Delsarte–Yudin bounds for 65 particles on the sphere S³ with the long-range repulsion −√r

N = 65 classical particles lie on the unit sphere in ℝ⁴, and r is the chord between two. The energy E sums −√r over all 2080 pairs, and E₀ is its minimum.

Bounds are rounded outwards (lower ones down, upper ones up). Gaps come from the printed bounds.

With t = x·y = 1 − r²/2, a pair has f(t) = −(2 − 2t)^(1/4). The zonal polynomials of S³ are P₁ = t, P₂ = (4t² − 1)/3, P₃ = 2t³ − t, P₄ = (16t⁴ − 12t² + 1)/5, P₅ = (16t⁵ − 16t³ + 3t)/3, P₆ = (64t⁶ − 80t⁴ + 24t² − 1)/7, P₇ = 16t⁷ − 24t⁵ + 10t³ − t, … By the addition theorem, each structure factor S_k = 1 + (2/65) Σ_pairs P_k(t) is a sum of squares. For h = Σ c_k P_k,
E = 2112.5 c₀ − 32.5 h(1) + Σ_pairs (f − h) + 32.5 Σ_(k≥1) c_k S_k,
so E₀ ≥ 2112.5 c₀ − 32.5 h(1) if h ≤ f and c₁, c₂, … ≥ 0.

Where should h touch f? The uniform moments are ⟨t^j⟩ = 0, 1/4, 0, 1/8, 0, 5/64, 0, 7/128, 0, … If S₁ to S_m vanished, a particle's 64 partners would have Σ t^j = 65⟨t^j⟩ − 1 = −1, 61/4, −1, 57/8, −1, 261/64, −1, 327/128, −1, … up to j = m. Rule m, the Gauss or Radau quadrature for these sums, puts w partners at each root t of a polynomial. As f's derivatives are nonnegative, its Hermite interpolant there is an h ≤ f. Each has c_k ≥ 0, and proves E₀ ≥ 32.5 Σ w f. The last column is the rule's own 1 + Σ w P_(m+1)(t), which no real configuration can make negative. All entries are calculated from the unrounded t and w.
m | polynomial | t (w) | f(t) | lower bound | S_(m+1)
1 | 64t + 1 | −0.016 (64) | −1.194 | −2483.2 | −20
2 | (t + 1)(84t − 19) | −1 (12.62), 0.226 (51.38) | −1.414, −1.115 | −2442.6 | −22
3 | 80t² + 4t − 19 | −0.513 (31.39), 0.463 (32.61) | −1.319, −1.018 | −2424.40 | −11
4 | (t + 1)(114t² − 30t − 19) | −1 (4.42), −0.297 (34.94), 0.561 (24.64) | −1.414, −1.269, −0.9683 | −2419.78 | −11
5 | 102t³ + 12t² − 47t − 2 | −0.720 (15.26), −0.042 (31.2), 0.645 (17.54) | −1.362, −1.202, −0.9183 | −2417.28 | −6.4
6 | (t + 1)(144t³ − 30t² − 54t + 5) | −1 (1.98), −0.565 (19.99), 0.090 (27.73), 0.683 (14.31) | −1.414, −1.330, −1.161, −0.8923 | −2416.514 | −5.6
7 | 112t⁴ + 32t³ − 72t² − 12t + 5 | −0.827 (7.77), −0.372 (21.06), 0.205 (23.13), 0.709 (12.03) | −1.383, −1.287, −1.123, −0.8735 | −2416.176 | −2.1
8 | (t + 1)(400t⁴ + 32t³ − 240t² − 12t + 15) | −1 (0.84), −0.742 (10.11), −0.294 (20.33), 0.241 (21.26), 0.715 (11.46) | −1.414, −1.366, −1.268, −1.110, −0.8688 | −2416.1211 | 1.6
At m = 9, 160t⁵ + 240t⁴ − 64t³ − 144t² − 6t + 9 has a root outside (−1, 1). Rule 8 has S₁₀ = 8.0, S₁₁ = −1.5, S₁₂ = −2.0, S₁₃ = 0.72, S₁₄ = 1.6.

For an explicit h of degree 7, round the nodes to −0.8, −0.8, −0.4, −0.4, 0.2, 0.2, 0.7, 0.7 (doubled where h is tangent). Calculated unrounded and shown to 6 decimals, f's divided differences are
order 0: −1.377449, −1.377449, −1.293569, −1.293569, −1.124683, −1.124683, −0.880112, −0.880112
order 1: 0.191312, 0.209701, 0.230994, 0.281477, 0.351463, 0.489142, 0.733426
order 2: 0.045973, 0.053232, 0.084137, 0.116644, 0.275357, 0.488569
order 3: 0.018149, 0.030905, 0.054178, 0.144284, 0.426424
order 4: 0.012755, 0.023273, 0.081915, 0.256491
order 5: 0.010518, 0.039094, 0.158706
order 6: 0.019051, 0.079741
order 7: 0.04046
h = −1.377449 + 0.191312(t + 0.8) + 0.045973(t + 0.8)² + 0.018149(t + 0.8)²(t + 0.4) + 0.012755(t + 0.8)²(t + 0.4)² + 0.010518(t + 0.8)²(t + 0.4)²(t − 0.2) + 0.019051(t + 0.8)²(t + 0.4)²(t − 0.2)² + 0.04046(t + 0.8)²(t + 0.4)²(t − 0.2)²(t − 0.7)
= −1.189278 + 0.297618t + 0.113218t² + 0.060374t³ + 0.026435t⁴ + 0.038909t⁵ + 0.071649t⁶ + 0.04046t⁷
= −1.152071 + 0.348815 P₁ + 0.13001 P₂ + 0.067343 P₃ + 0.036249 P₄ + 0.018675 P₅ + 0.007837 P₆ + 0.002529 P₇.
Here f − h = (t + 0.8)²(t + 0.4)²(t − 0.2)²(t − 0.7)² f⁽⁸⁾(ξ)/40320 ≥ 0, h(1) = −0.54061 and E₀ ≥ −2416.19.

Rule 8 violates S₁₁ ≥ 0. Linear programs go further, with h ≤ f proved in interval arithmetic.
degree | k > 8 held at S_k ≈ 0 | nearest shells t (w) with w ≥ 0.01, uncertified | lower bound | next S_k ≤ −0.002 (k ≤ 26) | seconds
11 | 11 | −0.285 (20.04), 0.243 (21.09), 0.715 (11.43) | −2416.1190 | S₁₂ = −3.4 | 0.07
12 | 11, 12 | −0.195 (14.32), 0.257 (19.91), 0.717 (11.29) | −2416.1114 | S₁₃ = −2.4 | 0.07
13 | 11, 12, 13 | −0.063 (9.75), 0.275 (17.99), 0.718 (11.16) | −2416.1055 | S₁₄ = −1.7 | 0.07
14 | 11, 12, 13, 14 | 0.029 (9.56), 0.293 (15.75), 0.719 (11.06) | −2416.1021 | S₁₅ = −0.24 | 0.08
26 | 11, 12, 13, 14, 15, 18, 21, 22, 23 | 0.044 (9.51), 0.296 (15.36), 0.719 (11.05) | −2416.1018 | – | 0.1

The best of 1000 numerical descents has, numerically, 35 kinds of site, with t from −0.938 to 0.791. Its verified energy gives −2416.1018 ≤ E₀ ≤ −2416.0402. Random positions average −2393.29, so the correlation energy (the amount that the upper bound saves) is 22.75. Relative to the correlation energy, the gap is 295% at degree 1, 117% at 2, 37% at 3, 16% at 4, 5.4% at 5, 2.1% at 6, 0.60% at 7, 0.36% at 8, 0.35% at 11, 0.31% at 12, 0.29% at 13, 0.27% at 14 and 0.27% at 26.

Of the remaining gap of 0.0616, Σ (f − h) supplies 43.2% (all shares are uncertified, and from unrounded values). Here the trial's pairs are assigned to the relaxed optimum's nearest shell in t, for the first 7 of 9:
r | partners, relaxed | partners, trial | share of gap
0.750 | 11.1 | 11.48 | 38.1%
1.187 | 15.4 | 14.34 | 4.9%
1.383 | 9.51 | 10.52 | 0.2%
1.608 | 6.84 | 6.71 | under 0.1%
1.648 | 10.2 | 9.35 | under 0.1%
1.814 | 4.90 | 5.57 | under 0.1%
1.887 | 3.56 | 2.18 | under 0.1%
The S_k supply 56.8%, with 23.0% from those that the next table leaves out. Forbidding P_k at degree 26 adds the last column to the relative gap. A 0 means zero within the solvers' tolerance.
k | c_k | relaxed S_k | trial S_k | share of gap | loss
1 | 0.350 | 0 | 4.1×10⁻¹⁰ | under 0.1% | 1600%
2 | 0.131 | 0 | 2.0×10⁻⁶ | under 0.1% | 245%
6 | 0.0100 | 0 | 0.018 | 9.5% | 4.8%
7 | 0.00391 | 0 | 0.031 | 6.5% | 1.5%
8 | 0.000966 | 0 | 0.17 | 8.8% | 0.11%
9 | 0 | 2.9 | 3.9 | 0% | 0
10 | 0 | 4.7 | 2.3 | 0% | 0
11 | 0.000237 | 0 | 0.72 | 9.0% | 0.037%

No slack term can exceed the gap, so a ground state has every r ≥ 0.28 (by interval bounds on the last f − h; the trial's least is 0.647) and S₁ ≤ 0.0616/(32.5c₁) ≤ 0.0055, or |Σx| ≤ 0.60.